Raising a lower bound with T1 and T2 operators, a few at a time: 4 electrons in 5 orbitals of ethylene beside beryllium dihydride, 2.20 Å apart

Ethylene beside beryllium dihydride, stacked in parallel 2.20 Å apart (atoms 1 to 6 are the first one's). Its heavy atoms lie in the yz plane. Bond lengths in Å: C1–C2 1.32; C1–H4 1.08. We keep 4 electrons in 5 atom-centred combinations of RHF/6-31G orbitals, and freeze the other 18. They are 1 = sp(C1→H4), 2 = s(H4), 3 = p(C1), 4 = p(C2), 5 = pz(Be).

Let a_p and b_p remove an up and a down electron from orbital p, and E_pq = a_p†a_q + b_p†b_q. Then H = Σ h_pq E_pq + ½ Σ (pq|rs) (E_pq E_rs − δ_qr E_ps) is defined by these rounded integrals, with h_pq = h_qp and (pq|rs) = (qp|rs) = (rs|pq). Any others are set to zero. That can drop small repulsion integrals. With that and the rounding, this H is only a model of the active space. Energies are in millihartree.
h11 = −1853, h22 = −1459, h33 = −1660, h44 = −1237, h55 = −727, h12 = −434, h13 = −3, h14 = 3, h15 = 38, h23 = −7, h24 = 3, h25 = 28, h34 = −140, h35 = 85, h45 = 101
(11|11) = 810, (11|22) = 501, (11|33) = 625, (11|44) = 317, (11|55) = 238, (22|22) = 828, (22|33) = 380, (22|44) = 230, (22|55) = 198, (33|33) = 632, (33|44) = 332, (33|55) = 248, (44|44) = 632, (44|55) = 248, (55|55) = 404
(12|12) = 14, (13|13) = 70, (23|23) = 4, (34|34) = 5, (35|35) = 4, (45|45) = 4
(11|13) = 3, (11|15) = −5, (11|23) = 5, (11|24) = 2, (11|34) = −12, (11|35) = 9, (11|45) = −6, (22|12) = 23, (22|13) = 2, (22|15) = −5, (22|23) = 9, (22|24) = 4, (22|25) = −2, (22|34) = −4, (22|45) = −3, (33|12) = −13, (33|13) = −3, (33|15) = −8, (33|23) = 2, (33|34) = −6, (33|35) = 6, (33|45) = −6, (44|12) = −6, (44|13) = −3, (44|14) = 2, (44|15) = −3, (44|24) = 2, (44|34) = −6, (44|35) = −6, (44|45) = 6, (55|13) = 20, (55|14) = −3, (55|15) = 3, (55|23) = 4, (55|25) = 6, (55|35) = −9, (55|45) = −7
(13|14) = −5, (13|15) = 3, (13|23) = 2, (13|35) = −4

E₀ is the lowest energy of this finite-basis H for 4 electrons with total spin 0. ⟨H⟩ is linear in the moments γ_pq = ⟨E_pq⟩ and Γ(pq|rs) = ⟨E_pq E_rs⟩ − δ_qr γ_ps, the spin-free one- and two-electron reduced density matrices (RDMs). As H is real, we can take the state to be real, with γ_pq = γ_qp and Γ(pq|rs) = Γ(rs|pq) = Γ(qp|sr). Minimizing ⟨H⟩ over all values of the moments that meet a chosen set of necessary conditions is a semidefinite program, and gives a lower bound (the variational 2-RDM method, or bootstrap).

Our operators are the excitations E_pq, the triplet excitations M_pq = √6 b_p†a_q, the singlet pairs S_pq = b_q a_p + b_p a_q, the triplet pairs T_pq = √6 a_q a_p, the hole pairs S† and T†, and c_p = √2 a_p and c†. The square roots only clear fractions. Averaging a state over all directions of its spin leaves γ and Γ unchanged, so we always do so, for trial states too. Then γ and Γ determine the averages of our operators' products, through ⟨a_p†a_q⟩ = γ_pq/2, ⟨a_p†b_r†b_s a_q⟩ = [2Γ(pq|rs) + Γ(ps|rq)]/6 and ⟨a_p†a_r†a_s a_q⟩ = [Γ(pq|rs) − Γ(ps|rq)]/6, and the same with a and b exchanged.

The N-representability conditions that we impose are:
- Sum rules, two for the number of electrons and one for the total spin: Σ γ_pp = 4, Σ_r Γ(pq|rr) = 3γ_pq and Σ_r Γ(pr|rq) = 0.
- The square O†O has ⟨O†O⟩ ≥ 0 for every real combination O of the operators in a chosen basis, so that their moment matrix ⟨A†B⟩ is positive semidefinite. It has a block for each type of operator, and the constant 1 counts as type E. Complete blocks give the P (S, T), Q (S†, T†) and G (E, M) conditions.

For a cubic operator O, the three-body terms cancel in the anticommutator {O†, O} = O†O + OO†, which we take as its square. So ⟨{O†, O}⟩ ≥ 0 is one more condition on the same moments (Erdahl). Cubic operators in the basis get blocks of their own, with entries ⟨{A†, B}⟩. The blocks Ec and Ma hold the products E_pq c_r (spin 1/2) and M_pq a_r (spin 3/2), and if complete they give the T2 condition. Sc and Ta hold S_pq c_r (spin 1/2) and T_pq a_r (spin 3/2), and give T1. Not all are independent, as S_pq c_r + S_qr c_p + S_rp c_q = 0.

This H is small enough to diagonalize, so we do that first. To make a trial state, we take the main kets of the exact lowest state, and optimize and round their amplitudes. This trial state, which we don't normalize, gives an upper bound. In its kets, pq creates the singlet pair a_p†b_q† + a_q†b_p†, and pp creates a_p†b_p†.
ψ = 500|12 34⟩ + 466|11 34⟩ + 351|22 34⟩ + 338|11 44⟩ + 333|12 33⟩ + 323|12 44⟩ + 300|11 33⟩ + 261|22 33⟩ + 214|22 44⟩ − 190|11 45⟩ − 181|12 35⟩ − 175|11 35⟩ − 174|12 45⟩ − 123|22 35⟩ − 111|22 45⟩ + 55|11 55⟩ + 49|12 55⟩ − 37|15 34⟩ − 32|25 34⟩ + 30|13 24⟩ − 30|15 33⟩ + 30|22 55⟩ − 29|25 33⟩ − 23|15 44⟩ − 20|33 44⟩ − 19|25 44⟩ − 14|13 55⟩ − 13|23 55⟩ − 12|14 55⟩ + 12|33 45⟩ − 10|13 25⟩ − 9|14 33⟩ − 9|24 55⟩ − 8|24 33⟩ − 7|11 22⟩ + 7|13 44⟩ + 7|23 44⟩ + 4|14 22⟩ + 3|13 22⟩ + 3|23 45⟩
Its energy is U ≈ −4875.699, and its correlation energy, counted from the determinant of its most occupied natural orbitals, is 42. The orbitals hold 1.12, 0.87, 0.92, 0.92 and 0.17 electrons. By the gap we mean U minus the lower bound, and by a gain or loss a rise or fall of the lower bound. We also use E₀ to judge our progress and decide when to stop.

We start with every linear and quadratic operator in the basis. The bound is then −4877.317.

At each step we look for single operators or small groups that would rule out the current minimizer, and shortlist them, mainly by cheap estimates that use ψ. We try each candidate by solving again, and keep the one that raises the bound most per operator. Those that we show or work through are picked afterwards: the winner, and a sample that favours large gains and violations. Choices are made before rounding, and ties or very near ties are broken arbitrarily. Gains, losses and computed bounds follow from the rounded gaps, so a very small gain or loss shows as zero. Moments, matrix entries, weights and other diagnostics are each rounded from unrounded values, so they can disagree in the last digits, or show as zero when small. Numbers are computed in floating point unless they are called proved. Proved bounds are rounded outwards, and the windows between them come from the printed numbers, as do percentages. By the minimizer we mean the optimal moments, taken near their analytic centre if they aren't unique.

The dual solution is a certificate: it writes ⟨H⟩ as the bound plus nonnegative terms, such as weighted squares. A term's slack is its value in ψ, so the slacks add up to the gap and show where the bound, or ψ, falls short. In a tight certificate, an operator's square can therefore have a large weight only if the operator nearly annihilates ψ. A certificate's split into squares isn't unique, so squares that we quote in different places can come from different splits.

Step 1. The gap is 1.618. We try 18 candidates, and show 5.
Terms with most slack, taking at most one from each block: the square of E25 − 0.84 E13 − 0.61 E24 − 0.69 + … with weight 43 has 0.54; the square of T12 − 0.14 T15 − 0.07 T45 − 0.05 T35 + … with weight 121 has 0.28.
Gains from some candidates: E23c1, E31c2, E32c1, E41c2 and E42c1 → 0.118; M11a2, M21a2, M32a3 and M41a4 → 0.037; M11a4, M12a3, M21a5, M33a4 and M33a5 → 0.207; S11c2, S13c4, S22c1 and S24c3 → 0.066; S13c2, S13c4, S23c1, S24c3 and S33c2 → 0.088.
A larger group can help where its members can't. So when progress is slow, we may also add many of a block's operators at once, and repeatedly drop those that the certificate needs least. Of the groups along the way that are small enough for one step (never over 14) and keep over 15% of the gain that the pruning starts with, we take the one that gains most per operator. Blocks that are hardly violated or lack fewer than four operators are left out. A dash means that the operators added gain too little to be worth pruning, or that pruning left no such group. In block Ec the pruning starts from only 64 of the missing operators.
block | lowest eigenvalue if complete | missing operators | gain from all | group left by pruning | its gain | per operator
Ec | −0.014 | 125 | 1.579 | E13c1, E13c2, E31c1, E31c2, E32c1, E41c2, E42c1, E42c2, E52c1 | 0.601 | 0.067
Ma | −0.011 | 50 | 1.518 | M11a2, M12a5, M21a4, M22a3, M31a2, M31a4, M31a5, M32a3, M33a4, M41a2, M42a3, M42a5, M52a4 | 0.819 | 0.063
Sc | −0.012 | 50 | 1.468 | S11c2, S11c5, S13c2, S22c1, S22c4, S23c1, S23c4, S33c2, S33c4, S33c5, S35c2, S55c3, S55c4 | 0.886 | 0.068
We keep S11c2, S11c5, S13c2, S22c1, S22c4, S23c1, S23c4, S33c2, S33c4, S33c5, S35c2, S55c3 and S55c4.

If a square averages to −v at the minimizer, forcing it up to zero should raise the bound by about kv²/2, where k is its stiffness. A new operator often gains more than that, since it allows other squares too. One extra solve gives the stiffness of every square: 1/k = gᵀ(∇²Φ)⁻¹g, where g is the gradient of that average with respect to the independent moments, and Φ = −μ Σ log det is the interior-point solver's barrier, summed over the blocks and scalar inequalities, at the central path's point with μ = gap/200.

Step 2. The gap is 0.732. We try 43 candidates, and show 9.
Slack in each block or other part of the certificate, leaving out any that rounds to zero: E 0.28, M 0.07, S 0.06, S† 0.02, T 0.08, Sc 0.22.
Terms with most slack: the square of S13c2 − 0.66 S23c1 − 0.34 S33c4 + 0.19 S33c5 + … with weight 75 has 0.15; the square of E25 − 0.76 E13 − 0.64 E15 − 0.54 E14 + … with weight 15 has 0.11.
The minimizer has Γ(33|33) = 0.2695 (0.2713 in ψ). For A = S33c4, B = S44c3, C = S33c5 and D = S55c4,
⟨{A†, A}⟩ = 8 − 8γ33 − 4γ44 + 4Γ(33|33) + 4Γ(33|44) = 0.33637
⟨{A†, B}⟩ = 4γ34 − 4Γ(33|34) − 4Γ(34|44) = 0.31046, ⟨{B†, B}⟩ = 8 − 4γ33 − 8γ44 + 4Γ(33|44) + 4Γ(44|44) = 0.3312
⟨{A†, C}⟩ = −4γ45 + 4Γ(33|45) = 0.6573, ⟨{B†, C}⟩ = −4Γ(34|54) = 0.5639, ⟨{C†, C}⟩ = 8 − 8γ33 − 4γ55 + 4Γ(33|33) + 4Γ(33|55) = 1.360
⟨{A†, D}⟩ = 4Γ(35|35) = 0.1588, ⟨{B†, D}⟩ = −4Γ(35|45) = −0.2336, ⟨{C†, D}⟩ = −4Γ(34|35) = 0.574, ⟨{D†, D}⟩ = 8 − 4γ44 − 8γ55 + 4Γ(44|55) + 4Γ(55|55) = 3.36
So O = A − 0.75B − 0.14C − 0.08D has ⟨{O†, O}⟩ = −0.0011, against 0.0045 in ψ.
Adding S44c3 would give the enlarged matrix the lowest eigenvalue −0.0019, whose eigenvector's square has stiffness 6300, which suggests a gain of 0.011. It gains 0.018.
Other candidates:
add | lowest eigenvector of the enlarged matrix | eigenvalue −v | eigenvector's square in ψ | k | kv²/2 | gain
S13c4 | 0.6 S22c1 + 0.6 S13c2 − 0.4 S23c1 − 0.1 S13c4 + … | −0.00092 | 0.00090 | 150000 | 0.063 | 0.062
S13c4, S14c5, S44c2 | 0.6 S13c4 + 0.5 S33c2 − 0.4 S22c1 + 0.3 S11c2 + … | −0.0047 | 0.0034 | 6200 | 0.068 | 0.094
S15c2 | 0.7 S33c4 − 0.4 S33c5 − 0.4 S22c1 + 0.1 S15c2 + … | −0.00060 | 0.0015 | 74000 | 0.013 | 0.019
S22c3 | 0.7 S33c4 − 0.4 S22c1 − 0.4 S33c5 + 0.03 S22c3 + … | −0.0010 | 0.0012 | 51000 | 0.026 | 0.035
S22c5 | 0.6 S22c1 + 0.5 S13c2 − 0.3 S33c4 − 0.1 S22c5 + … | −0.0014 | 0.0012 | 35000 | 0.034 | 0.058
S24c3 | 0.6 S13c2 + 0.5 S22c1 − 0.4 S23c1 − 0.03 S24c3 + … | −0.00033 | 0.00082 | 620000 | 0.034 | 0.025
S25c3 | 0.6 S13c2 + 0.5 S22c1 − 0.4 S23c1 − 0.024 S25c3 + … | −0.00038 | 0.00085 | 500000 | 0.036 | 0.030
S55c2 | 0.6 S22c1 + 0.5 S13c2 − 0.4 S11c2 + 0.018 S55c2 + … | −0.0010 | 0.0014 | 43000 | 0.022 | 0.046
We keep S13c4, which takes three electrons from sp(C1→H4), p(C1) and p(C2). The new certificate has S13c4 in the square of S13c2 − 0.69 S23c1 + 0.68 S22c1 − 0.13 S13c4 + …, with weight 39.

Step 3. The gap is 0.670. We try 41 candidates, and show 8.
add | eigenvector | −v | in ψ | k | kv²/2 | gain
S11c4, S12c4 | 0.7 S13c2 + 0.4 S11c4 − 0.3 S23c1 − 0.3 S22c4 + … | −0.0056 | 0.0026 | 4100 | 0.064 | 0.112
S11c4, S24c1 | 0.7 S13c2 + 0.4 S11c4 − 0.3 S23c1 − 0.3 S22c4 + … | −0.0062 | 0.0020 | 4700 | 0.090 | 0.136
S11c4, S24c1, S44c3 | 0.6 S13c2 + 0.4 S11c4 − 0.3 S23c1 − 0.3 S22c4 + … | −0.0069 | 0.0018 | 3600 | 0.086 | 0.143
S12c5 | 0.7 S22c1 − 0.6 S33c4 + 0.3 S33c5 + 0.06 S12c5 + … | −0.00089 | 0.0011 | 70000 | 0.028 | 0.035
S22c3 | 0.7 S33c4 − 0.5 S22c1 − 0.4 S33c5 + 0.03 S22c3 + … | −0.0010 | 0.0010 | 51000 | 0.026 | 0.035
S25c1 | 0.7 S22c1 − 0.5 S33c4 + 0.4 S13c2 − 0.1 S25c1 + … | −0.0010 | 0.0010 | 69000 | 0.035 | 0.039
S33c1 | 0.7 S11c2 + 0.5 S22c1 − 0.3 S13c4 − 0.2 S33c1 + … | −0.0020 | 0.0025 | 11000 | 0.022 | 0.025
S55c1 | 0.6 S22c1 + 0.6 S13c2 − 0.4 S11c2 − 0.015 S55c1 + … | −0.00048 | 0.00093 | 81000 | 0.009 | 0.022
We keep S11c4 and S24c1. The new certificate has S11c4 in the square of S13c2 − 0.65 S23c1 − 0.34 S11c2 + 0.12 S11c4 + 0.07 S24c1 + …, with weight 59, and its cross terms with S11c4 supply −1.9 of the coefficient −12 of Γ(12|44) in ⟨H⟩.

Step 4. The gap is 0.534. We try 38 candidates, and show 8.
Terms with most slack: the square of S13c2 − 0.61 S23c1 − 0.53 S33c4 + 0.3 S33c5 + … with weight 74 has 0.13; the square of E33 + 0.52 E43 + 0.46 E35 − 0.45 E44 + … with weight 109 has 0.08.
add | eigenvector | −v | in ψ | k | kv²/2 | gain
S14c2, S22c3, S25c1 | 0.5 S24c1 − 0.5 S14c2 − 0.4 S25c1 − 0.3 S23c1 + … | −0.0031 | 0.00054 | 7600 | 0.037 | 0.097
S14c2, S44c2 | 0.5 S24c1 + 0.4 S22c1 − 0.4 S14c2 − 0.4 S33c4 + … | −0.0026 | 0.0013 | 6600 | 0.022 | 0.060
S14c3 | 0.6 S33c4 − 0.5 S22c1 − 0.4 S33c5 + 0.1 S14c3 + … | −0.00058 | 0.0010 | 50000 | 0.008 | 0.014
S22c3 | 0.8 S33c4 − 0.4 S33c5 − 0.4 S22c1 + 0.06 S22c3 + … | −0.00062 | 0.00053 | 69000 | 0.013 | 0.021
S24c5 | 0.6 S22c1 − 0.6 S11c2 + 0.4 S33c4 − 0.025 S24c5 + … | −0.00010 | 0.00057 | 170000 | 0.001 | 0.002
S34c1 | 0.6 S33c4 − 0.5 S22c1 − 0.4 S33c5 − 0.1 S34c1 + … | −0.00058 | 0.00094 | 53000 | 0.009 | 0.014
S44c3 | 0.6 S44c3 − 0.6 S33c4 − 0.2 S11c4 + 0.2 S22c4 + … | −0.0012 | 0.0016 | 4800 | 0.003 | 0.007
S45c1 | 0.7 S22c1 − 0.6 S11c2 − 0.3 S33c4 − 0.03 S45c1 + … | −0.00028 | 0.00063 | 66000 | 0.003 | 0.007
We keep S14c2, S22c3 and S25c1.

Step 5. The gap is 0.437. We try 34 candidates, and show 6.
add | eigenvector | −v | in ψ | k | kv²/2 | gain
S15c4 | 0.6 S13c2 − 0.5 S33c4 + 0.3 S22c1 + 0.06 S15c4 + … | −0.00029 | 0.00086 | 91000 | 0.004 | 0.009
S23c5 | 0.7 S33c4 − 0.4 S33c5 − 0.3 S22c1 + 0.05 S23c5 + … | −0.00026 | 0.00041 | 78000 | 0.003 | 0.006
S44c5 | 0.5 S24c1 + 0.3 S33c5 + 0.3 S13c2 − 0.2 S44c5 + … | −0.00039 | 0.0012 | 52000 | 0.004 | 0.013
S45c1 | 0.5 S24c1 + 0.5 S13c2 + 0.3 S11c4 − 0.06 S45c1 + … | −0.00029 | 0.0012 | 31000 | 0.001 | 0.003
S55c1 | 0.5 S25c1 + 0.5 S13c2 − 0.4 S11c5 − 0.05 S55c1 + … | −0.0018 | 0.0011 | 15000 | 0.024 | 0.035
S55c2 | 0.5 S13c2 + 0.5 S25c1 − 0.4 S11c5 + 0.04 S55c2 + … | −0.0017 | 0.0012 | 14000 | 0.020 | 0.031
We keep S55c1, which takes three electrons from sp(C1→H4) and pz(Be).

Step 6. The gap is 0.402. We try 33 candidates, and show 8.
Slack by part: E 0.148, M 0.046, S 0.026, S† 0.013, T 0.033, Sc 0.136.
add | eigenvector | −v | in ψ | k | kv²/2 | gain
S11c3, S15c2 | 0.5 S15c2 − 0.4 S22c3 − 0.4 S33c4 + 0.3 S11c3 + … | −0.0024 | 0.00084 | 8700 | 0.025 | 0.039
S45c2 | 0.5 S13c2 − 0.5 S11c2 − 0.4 S24c1 − 0.07 S45c2 + … | −0.00069 | 0.00057 | 40000 | 0.010 | 0.023
S22c5 | 0.6 S13c2 − 0.4 S23c1 − 0.3 S24c1 − 0.2 S22c5 + … | −0.0011 | 0.00082 | 27000 | 0.016 | 0.023
S24c3 | 0.7 S33c4 − 0.4 S33c5 − 0.3 S22c4 − 0.09 S24c3 + … | −0.00039 | 0.00046 | 37000 | 0.003 | 0.005
S35c4 | 0.7 S24c1 − 0.4 S14c2 − 0.3 S25c1 − 0.3 S35c4 + … | −0.00029 | 0.0010 | 41000 | 0.002 | 0.004
S44c2, S44c3, S45c2 | 0.5 S11c2 + 0.5 S44c3 + 0.3 S33c2 − 0.2 S44c2 + … | −0.0025 | 0.0012 | 6000 | 0.019 | 0.047
S44c2, S45c2 | 0.7 S11c2 − 0.4 S22c1 + 0.3 S33c2 − 0.3 S44c2 + … | −0.0017 | 0.00095 | 7500 | 0.011 | 0.039
S44c3 | 0.7 S44c3 − 0.3 S11c4 + 0.3 S22c4 − 0.3 S33c4 + … | −0.0013 | 0.0018 | 5500 | 0.005 | 0.011
We keep S45c2, which takes three electrons from s(H4), p(C2) and pz(Be).

Step 7. The gap is 0.379. We try 32 candidates, and show 7.
Terms with most slack: the square of S13c2 − 0.64 S23c1 − 0.52 S33c4 + 0.44 S22c1 + … with weight 60 has 0.07; the square of E33 − 0.69 E44 + 0.58 E43 − 0.73 + … with weight 93 has 0.07.
add | eigenvector | −v | in ψ | k | kv²/2 | gain
S11c3 | 0.5 S33c4 − 0.4 S13c2 − 0.3 S11c3 + 0.3 S22c3 + … | −0.0013 | 0.0010 | 6600 | 0.006 | 0.014
S11c3, S15c2 | 0.5 S15c2 − 0.4 S22c3 − 0.4 S33c4 + 0.3 S11c3 + … | −0.0025 | 0.00079 | 8600 | 0.027 | 0.044
S15c2 | 0.5 S15c2 + 0.5 S23c1 − 0.3 S22c4 − 0.3 S13c2 + … | −0.00093 | 0.0012 | 18000 | 0.008 | 0.012
S22c5 | 0.5 S13c2 − 0.4 S23c1 − 0.3 S24c1 − 0.3 S22c5 + … | −0.0012 | 0.00068 | 25000 | 0.018 | 0.025
S44c2 | 0.6 S11c2 − 0.5 S22c1 + 0.3 S33c2 − 0.2 S44c2 + … | −0.0013 | 0.00080 | 8900 | 0.008 | 0.016
S44c3 | 0.7 S44c3 + 0.4 S25c1 − 0.3 S33c4 − 0.3 S11c5 + … | −0.0014 | 0.0014 | 7600 | 0.007 | 0.017
S44c5 | 0.6 S25c1 − 0.4 S33c5 − 0.4 S11c5 + 0.2 S44c5 + … | −0.00051 | 0.0012 | 46000 | 0.006 | 0.015
We keep S22c5, which takes three electrons from s(H4) and pz(Be).

Step 8. The gap is 0.354. We try 31 candidates, and show 10.
add | eigenvector | −v | in ψ | k | kv²/2 | gain
S11c3, S34c5, S44c3 | 0.7 S44c3 − 0.3 S33c4 − 0.3 S22c3 + 0.2 S11c3 + … | −0.0031 | 0.0010 | 1800 | 0.009 | 0.057
S11c3, S44c3, S45c3 | 0.7 S44c3 − 0.4 S33c4 − 0.3 S22c3 − 0.2 S45c3 + … | −0.0031 | 0.0011 | 1600 | 0.008 | 0.047
S15c2 | 0.5 S15c2 − 0.5 S11c2 + 0.3 S14c2 − 0.3 S22c4 + … | −0.00074 | 0.0012 | 17000 | 0.005 | 0.007
S15c4 | 0.4 S24c1 − 0.4 S22c4 + 0.4 S11c4 − 0.1 S15c4 + … | −0.00053 | 0.00056 | 45000 | 0.006 | 0.009
S23c5 | 0.5 S33c4 + 0.5 S24c1 + 0.3 S11c4 + 0.05 S23c5 + … | −0.00031 | 0.00057 | 62000 | 0.003 | 0.005
S34c2 | 0.5 S24c1 + 0.4 S11c4 − 0.4 S22c4 + 0.1 S34c2 + … | −0.00050 | 0.00050 | 37000 | 0.005 | 0.008
S35c1 | 0.6 S13c2 − 0.5 S23c1 − 0.4 S24c1 + 0.09 S35c1 + … | −0.00027 | 0.00056 | 87000 | 0.003 | 0.008
S44c2 | 0.5 S11c2 − 0.5 S22c1 + 0.3 S33c2 − 0.2 S44c2 + … | −0.0012 | 0.00081 | 9000 | 0.006 | 0.018
S44c3 | 0.7 S44c3 − 0.4 S33c4 + 0.3 S25c1 − 0.3 S11c4 + … | −0.0019 | 0.0013 | 5800 | 0.010 | 0.017
S45c1 | 0.6 S22c1 + 0.5 S25c1 + 0.3 S13c2 + 0.1 S45c1 + … | −0.00023 | 0.00083 | 55000 | 0.001 | 0.004
We keep S11c3, S34c5 and S44c3. To see why S44c3 and S34c5 go together, note that (S44c3)†|12 35⟩ = (S34c5)†|12 34⟩. These kets have amplitudes −181 and 500 in ψ, so they cancel in the adjoint of S44c3 + 0.36 S34c5. Its square averages to 0.016 in ψ, against 0.33 for S44c3 alone. The new certificate has S34c5 in the square of S44c3 − 0.81 S33c4 + 0.72 S22c1 + 0.37 S34c5 + …, with weight 28.

With 25 operators added, the bound is −4875.996 and the gap is 0.297. We stop here to keep the program small.

To judge what completing one block would gain, we can add up kv²/2 over the negative eigenvectors that it would have at the last minimizer:
block | lowest eigenvalue | Σ kv²/2 | gain
Ec | −0.0021 | 0.43 | 0.258
Ma | −0.0024 | 0.13 | 0.197
Sc | −0.0026 | 0.049 | 0.147
Ta | 0 | 0 | 0.000
Completing every cubic block would leave a gap of 0.038.

Call an orbital full if it holds over 1.5 electrons in ψ, empty if under 0.5, and otherwise half-full. This is what the bound loses when a whole class of operators is taken out of the basis, leaving aside the constant and any linear operators:
block | takes electrons from | puts them into | operators | loss
Sc | half-full, half-full, half-full | – | 15 | 1.321
Sc | empty, half-full, half-full | – | 7 | 0.549
Sc | empty, empty, half-full | – | 3 | 0.165

The sum-of-squares certificate for the conditions that we chose, rounded to rational numbers and verified in exact arithmetic, proves E₀ ≥ −4875.996. These are some of its main squares:
weight | operator | slack
196 | E11 − 0.79 E12 − 0.64 E22 − 0.76 + … | 0.048
76 | S13c2 − 0.65 S23c1 − 0.16 S44c3 + 0.12 S33c5 + … | 0.043
47 | S22c1 − 0.69 S11c2 − 0.67 S33c4 + 0.48 S33c5 + … | 0.027
31 | S44c3 + 0.39 S25c1 + 0.27 S34c5 − 0.22 S33c4 + … | 0.016
22 | S24c1 − 0.83 S14c2 − 0.48 S25c1 − 0.39 S33c4 + … | 0.018
6.8 | S33c4 − 0.75 S33c5 − 0.23 S55c3 + 0.21 S25c1 + … | 0.007
Note that (S13c2)†|12 34⟩ = (S23c1)†|12 34⟩ and (S13c2)†|13 24⟩ = −2 (S23c1)†|12 34⟩. In ψ, |12 34⟩ and |13 24⟩ have amplitudes 500 and 30, so they cancel in the adjoint of S13c2 − 0.88 S23c1. Its square averages to 0.021 in ψ, against 0.51 for S13c2 alone.
Note that (S24c1)†|12 34⟩ = (S14c2)†|12 34⟩ and (S24c1)†|13 24⟩ = −2 (S14c2)†|12 34⟩. In ψ, |12 34⟩ and |13 24⟩ have amplitudes 500 and 30, so they cancel in the adjoint of S24c1 − 0.88 S14c2. Its square averages to 0.024 in ψ, against 0.52 for S24c1 alone.
Note that (S33c4)†|12 45⟩ = −(S33c5)†|12 44⟩. These kets have amplitudes −174 and 323 in ψ, so they cancel in the adjoint of S33c4 − 0.54 S33c5. Its square averages to 0.024 in ψ, against 0.34 for S33c4 alone.

With the trial state, we have proved −4875.996 ≤ E₀ ≤ −4875.698, a window of 0.298, or 0.71% of ψ's correlation energy. Our earlier diagonalization gave E₀ ≈ −4875.731, so the lower bound is off by 0.265 and the upper by 0.033.